Two protons and two neutrons in the 0d5/2 shell with a Gaussian force: bounds on the lowest I = 0, T = 0 level

Two protons and two neutrons occupy one j = 5/2 orbit, a finite basis of 12 states, as in the simplest model of ²⁰Ne on a ¹⁶O core. In MeV,
H = −2 n₀ − 1.37 n₁ − 1.31 n₂ − 1.75 n₃ − 0.59 n₄ − 2.95 n₅,
where n_J counts the pairs of angular momentum J = 0, …, 5 (isospin 1 for even J, 0 for odd). The pair energies come, scaled and rounded, from an attraction ∝ exp(−r²/μ²) that acts only in even partial waves, with μ = 2 in units of the oscillator length. Bound E, the lowest of the two levels with total spin I = 0 and isospin T = 0.

Bounds are rounded outwards (lower ones down, upper ones up), and the certificate's collected terms down. Gaps and percentages come from the printed numbers.

⟨H⟩ depends only on the mean n_J ≥ 0, so minimizing it under any conditions that every state obeys bounds E from below. There are 4·3/2 = 6 pairs, so E ≥ 6·(−2.95) = −17.7. Written as a sum over pairs, T² fixes Y = n₀ + n₂ + n₄ at T(T + 1)/2 + 3·4·2/8 = 3. Likewise I² fixes X = 2 n₁ + 6 n₂ + 12 n₃ + 20 n₄ + 30 n₅ at I(I + 1) + 4·2·j(j + 1) = 70. These sum rules give −13.73, at n₀ = 3, n₁ = 5/7 and n₅ = 16/7.

The square of the rank-k multipole operator (k = 2, …, 5) can't be negative. Recoupled into pairs, it is G_k = 4 + 2 Σ R_k(J) n_J ≥ 0, with R_k(J) = −6(−1)^J{5/2 5/2 J; 5/2 5/2 k} (a 6j symbol). The isovector one (k ≥ 1) is G′_k = 12 + 2 (Σ_(J even) − 3 Σ_(J odd)) R_k(J) n_J ≥ 0. The SO(5) quasi-spin Casimir gives n₀ = [(4 − v)(14 − v)/4 + t(t + 1)]/6 at seniority v and reduced isospin t. State counting allows (v, t) = (0, 0) and (4, 0), with n₀ = 7/3 and 0, so n₀ ≤ 7/3.

Of these 10 inequalities the minimum violates three. Each step imposes the violated one that raises the bound most.
1. Imposing n₀ ≤ 7/3 gives E ≥ −13.04, at n₀ = 7/3, n₁ = 6/7, n₂ = 2/3 and n₅ = 15/7. In its place, G₅ (which was −0.97) would give −13.10 and G₃ (which was −1.9) would give −13.26.
2. G₃ = 4 − (210 n₀ + 66 n₁ − 87 n₂ − 79 n₃ + 95 n₄ − 25 n₅)/105 is −1/7 there. Imposing G₃ ≥ 0 gives E ≥ −13.02, at n₀ = 7/3, n₁ = 27/35, n₂ = 2/3, n₃ = 2/15 and n₅ = 44/21.
Now all 10 hold. For a certificate, subtract the conditions with rounded multipliers, collect terms, and give all 6 pairs the lowest coefficient:
H ≥ H − 0.574 (7/3 − n₀) − 0.172 G₃ − 0.0564 (Y − 3) + 0.0618 (X − 70)
≥ −6.185 − 1.139 n₀ − 1.139 n₁ − 1.139 n₂ − 1.138 n₃ + 0.745 n₄ − 1.137 n₅
≥ −6.185 − 6·1.139 ≥ −13.02.
Leaving out one group at a time, the linear program falls to −13.04 without the odd-rank G_k, and can spare seniority, the G′_k or the even-rank G_k.

Trial states in this sector bound E from above. The one of seniority 0, with n_J ≈ 2.33, 0.43, 0.24, 1.00, 0.43, 1.57, gives E ≤ −12.20. One of greatest G₂, with n_J ≈ 1.97, 0.86, 0.99, 0.14, 0.04, 2.00, gives E ≤ −12.57. The best I = 0, T = 0 vector in 29 determinants (9 ms), with n_J ≈ 2.11, 0.77, 0.79, 0.28, 0.09, 1.95, gives E ≤ −12.616. The best vector's excess of 0.404 MeV over −13.02 comes from the certificate's terms (multiplier times value in the unrounded state), led by 1.884·0.0927 for n₄ (43%), 0.574·0.221 for (7/3 − n₀) (31%) and 0.172·0.541 for G₃ (23%). The other 3% is rounding and smaller terms.

For O of the form a†a†a† (T1) or a†a†a (T2), the three-body terms of O†O + OO† ≥ 0 cancel, which leaves 25 matrix conditions on the n_J, of size ≤ 6. Step 2 violates nine, above all T2 at rank 1/2 and isospin 1/2. That one implies −88 n₀ − 89 n₁ + 186 n₂ + 227 n₃ − 55 n₄ + 32 n₅ ≥ 0, where step 2 has −53, and this cut alone gives −12.93. With all 25, a minimum (uncertified) has n_J ≈ 2.06, 0.78, 0.92, 0.22, 0.02, 2.00.
conditions | E ≥ | gap | time
sum rules | −13.73 | 39% | <1 ms
linear program | −13.02 | 14% | <1 ms
+ T1 | −13.02 | 14% | 10 ms
+ T2 | −12.688 | 2.5% | 30 ms
Gaps to the upper bound are shares of the 2.871 MeV of binding below −9.745, the mean energy of all T = 0 states. So −12.688 ≤ E ≤ −12.616 MeV, with the lower bound from the T2 row, whose own certificate isn't printed.

Nearby spins have these numbers of levels, two lower bounds and upper bound.
I | levels | linear program | + T1, T2 | E ≤
0 | 2 | −13.02 | −12.69 | −12.61
2 | 3 | −12.35 | −12.25 | −12.08
3 | 1 | −11.32 | −11.25 | −8.77
4 | 3 | −12.60 | −11.91 | −11.37
5 | 1 | −11.85 | −11.11 | −9.82
6 | 2 | −11.55 | −10.82 | −10.61
8 | 1 | −10.82 | −10.09 | −10.08
The lowest T = 0 level lies at or below −12.61. Run on all 7 possible spins, the linear program proves that it has I = 0, the least bound among the rest being −12.60 at I = 4.